Bounds on the charge gap of maleimide in the Hubbard model

The molecule is C₄H₃NO₂, with the SMILES O=C1C=CC(=O)N1. Its seven heavy atoms, numbered in that order, have one π orbital each, and the seven bonds are 1–2–3–4–5–6, 2–7 and 5–7. The Hamiltonian is H = −t Σ hᵢⱼ + Σ εᵢnᵢ + U Σ nᵢ↑nᵢ↓, where hᵢⱼ = Σσ (c†ᵢσ cⱼσ + h.c.) hops along a bond. Here t = 1 and U = 6, so energies are in units of t. The site energy εᵢ is −1 on oxygens 1 and 6, −4.5 on nitrogen 7, and 0 elsewhere.

E(N) is the lowest energy of this finite lattice model with N π electrons and any spin. We bound Δ = E(9) + E(7) − 2E(8), the model's ionization energy less its electron affinity.

Bounds are rounded outwards (lower ones down, upper ones up). Differences and percentages come from the printed numbers.

The Hückel levels are −4.950, −1.791, −1.732, −1, 0, 1.241 and 1.732, so eight free electrons close a shell below a gap of 1.000. Atom by atom, the frontier orbitals are (0.50, 0, −0.50, −0.50, 0, 0.50, 0) at −1 and (0.41, −0.41, −0.41, 0.41, 0.41, −0.41, 0) at 0.

energy | N = 7 | N = 8 | N = 9 | second difference
free electrons | −17.946 | −18.946 | −18.946 | 1.000
least interaction energy | 0 | 6 | 12 | 0
best determinant found (upper bounds) | −8.994 | −7.101 | −2.352 | 2.856
Lanczos vector (upper bounds) | −9.850 | −7.785 | −3.234 | 2.486

The Lanczos vectors have spins 1/2, 0 and 1/2. To prove Δ > 0, lower bounds on E(7) and E(9) must add up to more than 2×(−7.785) = −15.570. For each N we minimize ⟨H⟩ over moments for which ⟨A†B⟩ is a positive semidefinite matrix and ⟨A†(Σnᵢ − N)⟩ = 0, averaging over the symmetry (1↔6, 2↔5, 3↔4), and verify the dual solution in interval arithmetic. For N = 7 and 9 every multiplet has a member with total Sᶻ = ½, so that is fixed too. Rung 0 draws A and B from 1, cᵢσ, nᵢ, nᵢ↑nᵢ↓, cᵢ↑cᵢ↓ and the spins Sᵢ, and each later rung adds a family, all together with adjoints, spin-rotated images and i ↔ j.

rung | added | most moments | seconds | E(7) ≥ | E(8) ≥ | E(9) ≥ | Δ ≥ | Δ ≤
0 | – | 159 | 0.4 | −14.778 | −12.449 | −6.838 | −6.046 | 11.814
1 | nᵢ↓cᵢ↑ on the 7 atoms | 225 | 0.5 | −10.627 | −8.330 | −3.957 | 0.986 | 3.576
2 | Sᶻᵢcⱼ↑ + S⁻ᵢcⱼ↓ on the 7 bonds | 460 | 1.5 | −10.174 | −8.006 | −3.510 | 1.886 | 2.928
3 | Sᶻᵢcₖ↑ + S⁻ᵢcₖ↓ on the 9 pairs i, k two bonds apart | 975 | 6.4 | −10.036 | −7.879 | −3.435 | 2.099 | 2.674
4 | three-site density matrices, ρ ⪰ 0 on the 9 connected triples | 1553 | 22 | −9.984 | −7.863 | −3.337 | 2.249 | 2.642
5 | c†c and cc on all 21 pairs (the D, Q and G conditions) | 2140 | 56 | −9.967 | −7.844 | −3.315 | 2.288 | 2.604
6 | nᵢcⱼ↑ on the 7 bonds | 2455 | 81 | −9.955 | −7.838 | −3.304 | 2.311 | 2.592
7 | Sᵢ×Sⱼ on the 7 bonds | 2624 | 89 | −9.949 | −7.834 | −3.299 | 2.322 | 2.584

Rung 1 is the first to prove Δ > 0. By the last, eight electrons are favoured over both 7 and 9 for every chemical potential between −7.785 + 9.949 = 2.164 and −3.299 + 7.785 = 4.486. From rung 2 on, the interaction provably widens the free gap of 1.000. Rung 3 shows that the determinants' 2.856 is too high. The last brackets on the three energies are 0.099, 0.049 and 0.065 wide, which makes that on Δ 0.262 wide, or 11% of the trial states' |Δ|.

Rung 7 gives these bounds when it is told less about the sector.

rung 7 with | E(7) ≥ | E(8) ≥ | E(9) ≥ | Δ ≥ | Δ ≤
no condition on Sᶻ | −9.978 | −7.834 | −3.347 | 2.245 | 2.584
only ⟨Σnᵢ⟩ = N | −9.979 | −7.834 | −3.348 | 2.243 | 2.584

These are some of the last rung's uncertified moments, with the symmetry-averaged trial states' in brackets.

moment | N = 7 | N = 8 | N = 9
⟨n₁⟩ | 0.996 (0.995) | 1.051 (1.049) | 1.288 (1.284)
⟨n₂⟩ | 0.864 (0.858) | 1.004 (1.001) | 1.125 (1.121)
⟨n₃⟩ | 0.952 (0.959) | 1.008 (1.006) | 1.140 (1.145)
⟨n₇⟩ | 1.376 (1.377) | 1.876 (1.887) | 1.895 (1.898)
Σ⟨nᵢ↑nᵢ↓⟩ | 0.658 (0.662) | 1.331 (1.332) | 2.245 (2.253)